Order of two Bloch levels at Γ in a simple cubic lattice with space group Pn3̄m

A particle in the infinite continuum has H = −∇² + V, with

V = 0.6 C₁ − 0.8 C₂
C₁ = cos 2x sin y sin z + cyclic
C₂ = sin 2x sin 2y cos z + cyclic

Lengths are in units of a/2π and energies of (2πħ/a)²/2m, for a cube of side a. Reciprocal vectors G = (h, j, l) have integer entries, and |G|² = h² + j² + l².

At Bloch vector k = (0, 0, 0), sector A is even under (x, y, z) → (z, −y + π, −x + π), and odd under (−y, −z, −x). Sector B is even under (y, x, z) and (x + π, y + π, −z), and odd under (−x, y + π, z + π). Bound their lowest levels, E_A and E_B, and Δ = E_B − E_A. “+ cyclic” adds the two images, under x → y → z → x, of all the terms before it in its sum.

Bounds are rounded outwards (lower ones down, upper ones up), and each term in a sum's upper bound is rounded up. Percentages and bounds on Δ come from the printed numbers.

Term by term V ≥ −(0.6×3 + 0.8×3) = −4.2, and subdividing the cell proves V ≥ v = −1.81.

Sector A has symmetrized waves of kinetic energy 1, 3, 5, …, of which eight are needed.

function | kinetic energy t | mean square
f₁ = sin x + sin y + sin z | 1 | 3/2
f₂ = sin x sin y sin z | 3 | 1/8
f₃ = cos 2x sin y + cos 2x sin z + cyclic | 5 | 3/2
f₄ = sin 2x cos y cos z + cyclic | 6 | 3/8
f₅ = cos 2x cos 2y sin z + cyclic | 9 | 3/8
f₆ = sin 3x sin y sin z + cyclic | 11 | 3/8
f₇ = sin 2x sin 2y sin 2z | 12 | 1/8
f₈ = cos 3x sin 2y cos z + cos 3x cos y sin 2z + cyclic | 14 | 3/4

C₁f₁ = −(3/2) f₂ + (1/2) f₃ − f₅ + (1/2) f₆
C₂f₁ = f₄ + (3/2) f₇ − (1/2) f₈
Vf₁ = −0.9 f₂ + 0.3 f₃ − 0.8 f₄ − 0.6 f₅ + 0.3 f₆ − 1.2 f₇ + 0.4 f₈

So f₁ has energy θ = 1, and squared couplings (after normalization) w₂ = 0.9²/12 = 0.0675, w₃ = 0.3² = 0.09, w₄ = 0.8²/4 = 0.16, w₅ = 0.6²/4 = 0.09, w₆ = 0.3²/4 = 0.0225, w₇ = 1.2²/12 = 0.12 and w₈ = 0.4²/2 = 0.08. Orthogonal to f₁, H ≥ t + v ≥ 3 − 1.81 = 1.19. By the Schur complement, any E below 1.19 with Σ w/(t + v − E) ≤ θ − E is a lower bound. At E = 0.73 the sum is 0.0675/0.46 + 0.09/2.46 + 0.16/3.46 + 0.09/6.46 + 0.0225/8.46 + 0.12/9.46 + 0.08/11.46 ≤ 0.147 + 0.037 + 0.047 + 0.014 + 0.003 + 0.013 + 0.007 = 0.268, and θ − E = 0.27, so E_A ≥ 0.73. Temple's inequality, with variance Σw = 0.63 and the second level at least 1.19, gives 1 − 0.63/0.19 ≥ −2.32. V averages 0 in f₂, so f₁ + u f₂ has energy (1 − 0.15 u + 0.25 u²)/(1 + (1/12) u²), and u = 0.44 gives E_A ≤ 0.97.

Sector B starts at t = 1, 2, 3, …, of which eight are needed.

function | t | mean square
g₁ = cos z | 1 | 1/2
g₂ = sin x sin y cos z | 3 | 1/8
g₃ = sin 2x cos y sin z + cos x sin 2y sin z | 6 | 1/4
g₄ = sin 2x sin 2y | 8 | 1/4
g₅ = cos 2x sin y sin 2z + sin x cos 2y sin 2z | 9 | 1/4
g₆ = sin x sin y cos 3z | 11 | 1/8
g₇ = sin 2x sin 2y cos 2z | 12 | 1/8
g₈ = sin 2x cos y sin 3z + cos x sin 2y sin 3z | 14 | 1/4

C₁g₁ = (1/2) g₂ + (1/2) g₅ + (1/2) g₆
C₂g₁ = (1/2) g₃ + (1/2) g₄ + (1/2) g₇ + (1/2) g₈
Vg₁ = 0.3 g₂ − 0.4 g₃ − 0.4 g₄ + 0.3 g₅ + 0.3 g₆ − 0.4 g₇ − 0.4 g₈

Here θ = 1, and w₂ = 0.3²/4 = 0.0225, w₃ = 0.4²/2 = 0.08, w₄ = 0.4²/2 = 0.08, w₅ = 0.3²/2 = 0.045, w₆ = 0.3²/4 = 0.0225, w₇ = 0.4²/4 = 0.04 and w₈ = 0.4²/2 = 0.08. E must stay below 2 − 1.81 = 0.19. At E = 0.18 the sum is 0.0225/1.01 + 0.08/4.01 + 0.08/6.01 + 0.045/7.01 + 0.0225/9.01 + 0.04/10.01 + 0.08/12.01 ≤ 0.023 + 0.020 + 0.014 + 0.007 + 0.003 + 0.004 + 0.007 = 0.078, and θ − E = 0.82, so E_B ≥ 0.18. Temple fails, as 0.19 ≤ θ. V averages −0.075 in g₃, so g₁ + u g₃ has energy (1 − 0.4 u + 2.9625 u²)/(1 + 0.5 u²), and u = 0.081 gives E_B ≤ 0.99.

So far −0.79 ≤ Δ ≤ 0.26, which leaves the order open. Now let P project on a sector's n functions of least kinetic energy, listed above or not. Ritz's upper bound ignores the rest. Schur's lower bound keeps the couplings to them, but lowers V to −1.81 among them. Aronszajn's lowers W = V + 1.81 ≥ 0 to WP(PWP)⁻¹PW, and also bounds the second level, which Temple's inequality needs.

sector | n | Ritz (upper) | Schur | Aronszajn | Temple | (upper − best lower)/splitting | time
A | 1 | 1.00 | 0.73 | 0.75 | −0.83 | 346% | 5 ms
A | 3 | 0.938 | 0.847 | 0.852 | 0.681 | 119% | 5 ms
A | 7 | 0.892 | 0.869 | 0.869 | 0.783 | 32% | 5 ms
A | 16 | 0.87278 | 0.87264 | 0.87264 | 0.87129 | 0.19% | 6 ms
A | 36 | 0.87265120 | 0.87265076 | 0.87265076 | 0.87264254 | 0.00061% | 9 ms
B | 1 | 1.00 | 0.18 | 0.18 | no bound | 1134% | 4 ms
B | 3 | 0.989 | 0.929 | 0.931 | 0.615 | 80% | 5 ms
B | 7 | 0.974 | 0.937 | 0.938 | 0.698 | 50% | 5 ms
B | 17 | 0.9506 | 0.9440 | 0.9441 | 0.8743 | 9.0% | 6 ms
B | 40 | 0.944963 | 0.944932 | 0.944932 | 0.944129 | 0.043% | 11 ms
B | 88 | 0.94493409 | 0.94493397 | 0.94493397 | 0.94492889 | 0.00017% | 27 ms

Hence 0.07228277 ≤ Δ ≤ 0.07228333, and A is lower. Among all the levels at this k (uncertified), E_A is band 2 and E_B is shared by bands 3 to 5.

First-order perturbation theory gives Δ = 0, missing the splitting. Second order gives 1 − 0.0675/2 − 0.09/4 − 0.16/5 − 0.09/8 − 0.0225/10 − 0.12/11 − 0.08/13 ≈ 0.88119 for A, which is provably too high, by about 12% of |Δ|. For B it gives 1 − 0.0225/2 − 0.08/5 − 0.08/7 − 0.045/8 − 0.0225/10 − 0.04/11 − 0.08/13 ≈ 0.94366, which is provably too low, by about 1.8% of |Δ|.

Against E_A ≈ 0.87265, at n = 7 the Ritz value, 0.89122, is 0.01857 too high and the Schur bound, 0.86946, is 0.00319 too low. The omitted part of the state has mean kinetic energy 13 and mean potential −0.1 (uncertified), where the bound assumes −1.81. Giving every omitted function the least of their kinetic energies, 12, makes the Schur bound 0.86718, which multiplies its error by 1.7. Using the floor −4.2 instead makes the Schur bound 0.86273, which multiplies its error by 3.1.